²⁷Ne in the d5/2–s1/2–d3/2 shell model with a surface delta force, spin 1/2

²⁷Ne is modelled as two protons and nine neutrons outside an inert ¹⁶O core, in the finite basis of the orbits 0d5/2, 1s1/2 and 0d3/2 at ε = 0, 0.9 and 5.1 MeV. They interact only through the surface delta force −4πA δ(Ω₁₂), with all radial integrals set to 1 and A = 0.7 MeV. Bound E, the lowest of the 199 levels with spin I = 1/2.

Bounds are rounded outwards (lower ones down, upper ones up). Gaps come from the printed numbers, and each set of other percentages is rounded to sum to 100%, counting any unlisted rest.

Diagonal elements of the interaction V, in MeV:
d5/2–d5/2, J = 0…5: −2.10, −1.14, −0.48, −0.64, −0.20, −1.00
d5/2–s1/2, J = 2, 3: −0.56, −1.40 (T = 0) and −0.84, 0 (T = 1)
d5/2–d3/2, J = 1…4: −2.52, −1.00, −0.52, −1.00 (T = 0) and 0, −0.24, 0, −0.80 (T = 1)
s1/2–s1/2, J = 0, 1: −0.70, −0.70
s1/2–d3/2, J = 1, 2: −1.40, −0.84 (T = 0) and 0, −0.56 (T = 1)
d3/2–d3/2, J = 0…3: −1.40, −0.84, −0.28, −0.84
Between J = 0 pairs in d5/2, s1/2, d3/2, V ≈ [−2.10, −1.21, −1.71; −1.21, −0.70, −0.99; −1.71, −0.99, −1.40].

Average over all determinants of protons (d5/2)², neutrons (d5/2)⁶ (s1/2)² (d3/2)¹. Pair counts times means of the unrounded V, isospin 0 then 1, are 7·(−0.900) + 21·(−0.420) for d5/2–d5/2, 2·(−1.050) + 14·(−0.350) for d5/2–s1/2, 1·(−1.050) + 7·(−0.350) for d5/2–d3/2, 1·(−0.700) for s1/2–s1/2 and 2·(−0.350) for s1/2–d3/2. With Σε = 6.9, this centroid, taken without regard to spin, is −20.12.

H is the sum over 55 pairs of V + (ε₁ + ε₂)/10, whose lowest eigenvalues, with their (J, T), are at least −3.878 (0, 1), −3.848 (1, 0), −2.275 (3, 0) and −2.103 (2, 1). So E ≥ 55·(−3.878) ≥ −213.29. By Sasaki's bound one pair state holds at most (11 − 1)/2 = 5 pairs, so filling the multiplets gives E ≥ 15·(−3.878) + 15·(−3.848) + 25·(−2.275) ≥ −172.77.

Minimizing ⟨H⟩ over two-body density matrices that obey necessary conditions gives a lower bound. Coupled to good angular momentum, the matrix has 63 entries, with ⟨I²⟩ = 3/4 and ⟨T²⟩ ≥ 63/4. D, Q and G require ⟨O†O⟩ ≥ 0 for O = aa, a†a† and a†a, and T1 and T2 require ⟨O†O + OO†⟩ ≥ 0 for a†a†a† and a†a†a, in blocks labelled by the rank and isospin of O. Where a row's optimum clearly violates a block not yet imposed, one is named. The last row gives up isospin averaging, to fix exactly Z = 2 valence protons.
conditions | blocks, largest size | E ≥ | gap | violated eigenvalue | time
D | 10, 5 | −132.23 | 3612% | G(1, 0): −6.2 | 30 ms
DQ | 20, 5 | −131.30 | 3581% | G(1, 0): −4.5 | 50 ms
DG | 22, 8 | −36.44 | 440% | Q(3, 0): −0.18 | 60 ms
DQG | 32, 8 | −34.68 | 382% | T2(3/2, 1/2): −0.23 | 80 ms
+T1 | 45, 22 | −31.16 | 266% | T2(3/2, 1/2): −0.12 | 0.2 s
+T2 | 60, 66 | −28.36 | 173% | – | 0.9 s
+sharp Z | 64, 130 | −25.16 | 67% | – | 16 s
From above, diagonalization (1,935 states, 0.6 s) gives −23.14. So −25.16 ≤ E ≤ −23.14 MeV, with the lower bound from the +sharp Z row, whose own certificate isn't printed. Gaps to that upper bound are shares of 3.02 MeV, the trial state's gain below the centroid.

In the trial state, the DQG certificate's squares make up its gap of 11.54 MeV (G 81%, D 13%, Q 6%). Of its 12 G blocks, these matter most. Listed, from unrounded values, are the lowest eigenvalue at the DQ optimum, the MeV lost if the block is dropped, its squares' value in the trial state, and the main transitions in its leading square.
block | eigenvalue | loss | value | transitions
(1, 0) | −4.50 | 12 | 0.80 | 67% d3/2→d5/2, 15% d3/2→d3/2, 8% d5/2→d3/2
(3, 0) | −2.57 | 8.0 | 1.29 | 30% s1/2→d5/2, 25% d5/2→d5/2, 24% d5/2→s1/2
(2, 0) | −3.04 | 4.1 | 1.10 | 53% d3/2→d5/2, 17% d3/2→s1/2, 8% d5/2→s1/2
(2, 1) | −0.72 | 2.7 | 3.72 | 25% s1/2→d5/2, 23% d3/2→s1/2, 15% d5/2→d5/2
(1, 1) | −1.43 | 0.78 | 2.44 | 48% d3/2→d5/2, 16% d5/2→d5/2, 16% s1/2→s1/2

The orbits' occupations (uncertified), and the number of pairs in the fullest J = 0 isotriplet:
optimum | d5/2 | s1/2 | d3/2 | pairs
DQ | 5.83 | 2.00 | 3.17 | 30.99
DQG | 6.54 | 2.09 | 2.36 | 2.29
+T1 | 6.93 | 1.97 | 2.10 | 2.02
+T2 | 7.38 | 2.23 | 1.39 | 1.94
diagonalization | 7.25 | 2.36 | 1.39 | 1.35

The lowest level of each of these spins, with the same H, has these two lower bounds and upper bound:
I | DQG | +T2, proton number fixed exactly | E ≤
1/2 | −34.68 | −25.16 | −23.14
3/2 | −34.46 | −24.92 | −24.12
5/2 | −34.09 | −24.45 | −22.21
7/2 | −33.55 | −23.72 | −22.32
9/2 | −32.85 | −22.70 | −20.84
11/2 | −31.98 | −21.30 | −20.88
13/2 | −30.94 | −19.50 | −17.21
These figures can't order I = 1/2 or 5/2 against I = 3/2. Above the I = 3/2 level, I = 7/2 lies at 0.40 to 2.60, I = 11/2 lies at 2.82 to 4.04 and I = 9/2 lies at 1.42 to 4.08 MeV, and I = 13/2 lies above it too.